A donor in a parabolic wire

The confinement has ω_x = 0.75 and ω_y = 0.75. In effective atomic units and without spin, H = ½p² + (9/32)x² + (9/32)y² − 1/r. Enclose E, the lowest level with L_z = m = 2 and odd parity under z → −z, in the 3D continuum.

Bounds, including intermediate ones, are rounded outwards (lower ones down, upper ones up). Gaps and percentages come from the printed numbers.

Expanded, H = H₀ − 1/r with H₀ = ½p² + (9/32)ρ², where ρ² = x² + y². Its transverse frequency is 0.75. Its spectrum in the sector starts at E₀ = 3·0.75 = 2.25.

Dropping the harmonic terms leaves the Coulomb level n = 4, so E ≥ −1/32. The tangent (9/32)ρ² ≥ 1.4882 − 1.96875/ρ² turns |m| = 2 into 0.25 and n into 2.25, so E ≥ 1.3894. Giving 0.075p² to the attraction puts its level n = 4 at −0.03125/0.15. Then H₀ − 0.075p² starts at 2.25·√0.85 ≥ 2.0743. Together, E ≥ 1.8659. From above, the trial function r³ e^(−λr) with nℓ = 4f has ⟨H⟩ = 0.5λ² − 0.25λ + 4.21875/λ², and λ = 1.8 gives E ≤ 2.4721.

To prove E ≥ ε, show that H − ε has no negative eigenvalue. For a share t of the kinetic energy, write H − ε = [t(p² + λ²)/2 − 1/r] + W. The bracket is diagonal in the Sturmians, which are Coulomb functions with the common exponent λ and ⟨1/r⟩ = 1. Its entries are tλn − 1, with n = radial nodes + ℓ + 1, so only the first few are negative. If W ≥ 0, then W ≥ WP(PWP)⁻¹PW for any projector P (Aronszajn), and with P on a few Sturmians that leaves a finite matrix. For one function φ, with w = ⟨s, Wφ⟩ on each Sturmian s, the determinant changes sign, so that one negative eigenvalue is lifted, if ⟨φ, Wφ⟩ + Σw²/(tλn − 1) < 0. Sturmians left out of a table have w = 0.

Take t = 0.11, λ = 2 and ε = 1.9. Then H₀ − 0.055p² starts at 2.25·√0.89 ≥ 2.1226. That is at least ε + tλ²/2 = 2.12, so W ≥ 0. For the single Sturmian φ with nℓ = 4f,
  Wφ = [7.12/r − 3.9 + (9/32)ρ²]φ.
The table has each operator's element between s and φ at λ = 1. By scaling, w is their sum with the weights −3.9/2 = −1.95 and 0.28125/2³ ≈ 0.035156, plus 7.12 for s = φ.
s (nℓ) | overlap | ρ² | w | tλn − 1 | w²/(tλn − 1)
4f | 4 | 60 | 1.429 | −0.12 | −17.02
5f | −√2 | −45√2 | 0.5204 | 0.1 | 2.708
6f | 0 | 30 | 1.055 | 0.32 | 3.478
6h | 0 | −12√5 | −0.9433 | 0.32 | 2.781
7f | 0 | −√30 | −0.1926 | 0.54 | 0.06869
7h | 0 | 2√15 | 0.2723 | 0.54 | 0.1373
The last column and ⟨φ, Wφ⟩ = 1.429 add up to −6.4 < 0. That lifts the bracket's only negative entry, so E ≥ 1.9.

Now P takes all Sturmians with n ≤ N. The upper bound is Rayleigh–Ritz's in the same shells, with its own λ, and both are checked in interval arithmetic.
N | functions | λ | t | lower | upper | gap/binding | seconds, given λ
4 | 1 | 1.9 | 0.111 | 1.91 | 2.48 | 2.8 | 0.02
5 | 2 | 2.4 | 0.081 | 1.92 | 2.38 | 2.3 | 0.02
6 | 4 | 2 | 0.091 | 1.960 | 2.20 | 1.2 | 0.02
8 | 9 | 2 | 0.083 | 1.983 | 2.110 | 0.63 | 0.02
10 | 16 | 2.5 | 0.056 | 2.009 | 2.080 | 0.35 | 0.02
13 | 30 | 2 | 0.07 | 2.027 | 2.062 | 0.17 | 0.03
17 | 56 | 2.5 | 0.048 | 2.0413 | 2.0521 | 0.054 | 0.03
23 | 110 | 2.5 | 0.047 | 2.0473 | 2.04898 | 0.0083 | 0.06
31 | 210 | 3 | 0.035 | 2.04841 | 2.048555 | 7.2e-4 | 0.1
43 | 420 | 3 | 0.035 | 2.0485248 | 2.04852808 | 1.6e-5 | 0.4
54 | 676 | 3 | 0.035 | 2.04852755 | 2.04852768 | 6.5e-7 | 2
The binding energy obeys 0.20147232 ≤ E₀ − E ≤ 0.20147245, and relative gaps use its lower end. The earlier lower bounds fall short of the best upper one by 1030% (free atom), 327% (tangent), 91% (shared kinetic energy) and 74% (one-function projection). For a host like ZnSe (mass 0.16, permittivity 9) the energy unit is 53.8 meV, so this level lies about 10.8 meV below E₀.

Keeping only the lowest angular momenta, at N = 31 and the same λ, with t searched afresh:
max ℓ | its weight in ψ at N = 54 (uncertified) | lower | upper
3 | 0.4788 | 1.91 | 2.35
5 | 0.2861 | 1.968 | 2.17
7 | 0.1346 | 1.996 | 2.102
9 | 0.0584 | 2.015 | 2.075
11 | 0.0245 | 2.028 | 2.062

The best Ritz function's moments (uncertified), with the first trial's in brackets, are ⟨1/r⟩ ≈ 0.294 (0.450), ⟨ρ²⟩ ≈ 3.90 (4.63) and ⟨z²⟩ ≈ 13.4 (2.31).

Other levels, bounded the same way:
sector | level | lower | upper | level − E ≥ | ≤
m = 0, even in z | 1 | −0.18536 | −0.18535 | −2.23389 | −2.23387
m = 0, odd in z | 1 | 0.46809 | 0.46810 | −1.58044 | −1.58042
m = 1, even in z | 1 | 0.96465 | 0.96466 | −1.08388 | −1.08386

The sector's lowest level of H + gρ² is concave in g, and its slope is the mean ⟨ρ²⟩. So the chords between lower bounds at ±g and E ≤ 2.04852768 enclose that mean.
g | lower at g | lower at −g | mean ≥ | ≤
0.08 | 2.34164144 | 1.71084431 | 3.66 | 4.23
0.008 | 2.07953708 | 2.01708342 | 3.876 | 3.931
0.0008 | 2.05164776 | 2.04540299 | 3.9001 | 3.9059